Free energy of the Ising model with couplings of both signs on the square lattice with two types of bond

The infinite square lattice has a site at each integer (x,y). Sites that differ by (1,0) share a bond of type 1, and those that differ by (0,1) share a bond of type 2. Each site has a spin + or −, and δᵢⱼ is 1 for equal spins and 0 otherwise. The Boltzmann weight has a factor 2^δᵢⱼ for each bond of type 1 and (2/3)^δᵢⱼ for each bond of type 2. Up to a shift of the energy's zero, that is H = −ΣJσᵢσⱼ with βJ₁ = 0.347 and βJ₂ = −0.203. Bound κ = lim Z^(1/N), where Z sums these weights on a rectangle of N sites with free boundaries. The free energy per site is −kT ln κ.

Bounds are rounded outwards (lower ones down, upper ones up). Gaps and percentages come from the printed numbers.

Let λₙ and μₙ be the growth factors of Z per row on an open strip and on a cylinder, with rows of n sites along y. Building Z column by column instead uses a matrix S that is symmetric, because the weights are mirror symmetric. Rayleigh's principle for S, with half of a strip as trial vector, gives κ^(n−m) ≥ λₙ/λₘ for odd m < n, and tr Sⁿ gives κⁿ ≤ μₙ for even n (Calkin–Wilf).

Each growth factor is the top eigenvalue of a transfer matrix T. Rows equivalent under spatial symmetry or exchanging + with − form one class. Entry (i, j) sums the weights of all rows of class j that can follow one of class i.

Strip of 1, on + alone: λ₁ = 3.
Strip of 2, on ++, +−: 3T = [10 12; 8 15], so λ₂ = (25 + √409)/6 ≈ 7.5373.
Cylinder of 2, joined both ways round, on ++, +−: 9T = [20 36; 16 45], so μ₂ = (65 + √2929)/18 ≈ 6.6178.
Strip of 3, on +++, ++−, +−+: 3T = [12 24 18; 8 30 18; 8 24 27] has the characteristic factor x³ − 69x² + 726x − 1944, so λ₃ ≈ 18.942.
Cylinder of 3, on +++, ++−: 9T = [24 108; 16 126], so μ₃ = (25 + √481)/3 ≈ 15.644.
Strip of 4, on ++++, +++−, ++−+, ++−−, +−+−, +−−+: 27T = [136 240 360 96 216 144; 80 300 288 120 270 180; 80 192 450 120 270 180; 64 240 360 204 216 144; 64 240 360 96 459 144; 64 240 360 96 216 306] maps (22, 23, 24, 23, 26, 24) to (28432, 29672, 31076, 29332, 33166, 30736), so 29332/23 ≤ 27λ₄ ≤ 31076/24. Numerically, λ₄ ≈ 47.605.
Cylinder of 4, on ++++, +++−, ++−−, +−+−: 81T = [272 1440 576 648; 160 1476 720 810; 128 1440 900 648; 128 1440 576 1377] maps (47, 51, 50, 58) to (152608, 165776, 162040, 188122), so 162040/50 ≤ 81μ₄ ≤ 165776/51. Numerically, μ₄ ≈ 40.076.
Strip of 5, on +++++, ++++−, +++−+, +++−−, ++−++, ++−+−, ++−−+, +−++−, +−+−+, +−−−+: 27T = [176 288 432 192 216 432 288 432 324 144; 96 360 288 240 144 540 288 540 324 216; 96 192 540 240 144 432 360 540 486 144; 64 240 360 408 144 540 360 432 324 144; 96 192 288 192 396 648 432 432 324 144; 64 240 288 240 216 810 288 540 486 144; 64 192 360 240 216 432 540 540 324 216; 64 240 360 192 144 540 360 918 324 144; 64 192 432 192 144 648 288 432 891 216; 64 288 288 192 144 432 432 432 486 396], so λ₅ ≈ 119.64.

Each eigenvalue lies between a Rayleigh quotient and the largest ratio (Tv)ᵢ/vᵢ of a positive vector (Collatz–Wielandt), and what follows uses those enclosures unrounded, or the exact values. The table skips some odd n, takes the best m, and gives the least gap so far in ln κ over the estimated entropy, Δ ≈ 0.600 per site.
n | m | κ ≥ | κ ≤ | gap/Δ | time
2 | 1 | 2.5124 | 2.5726 | 3.9% | <0.01 s
3 | 1 | 2.5127 | – | 3.9% | <0.01 s
4 | 3 | 2.5131 | 2.5161 | 0.20% | <0.01 s
5 | 3 | 2.5131 | – | 0.20% | <0.01 s
6 | 5 | 2.51317 | 2.51341 | 0.016% | <0.01 s
8 | 7 | 2.513171 | 2.513196 | 0.0017% | <0.01 s
10 | 9 | 2.5131717 | 2.5131745 | 0.00019% | <0.01 s
12 | 11 | 2.51317179 | 2.51317213 | 2.3×10⁻⁵% | 0.03 s
14 | 13 | 2.513171796 | 2.513171838 | 2.8×10⁻⁶% | 0.2 s
15 | 13 | 2.5131717965 | – | 2.8×10⁻⁶% | 0.1 s
16 | 15 | 2.5131717965 | 2.5131718020 | 3.6×10⁻⁷% | 0.7 s

Parity matters here: μ₃^(1/3) = 2.501 is below κ. In ln κ, the row n = 4 lies 0.0048% of Δ below the best lower bound and 0.19% above the best upper one, whereas the naive λ₄^(1/4) = 2.627 lies 7.4% above the upper. Strips and cylinders with rows along x give 2.513171 ≤ κ ≤ 2.513211 up to n = 10.

Altogether 0.9215456193 ≤ ln κ ≤ 0.9215456216. Averaging each interaction independently, like Pauling, gives κ ≈ 2 × 5/6 × 3/2 = 2.5000, whose logarithm lies 0.88% of Δ below the lower bound.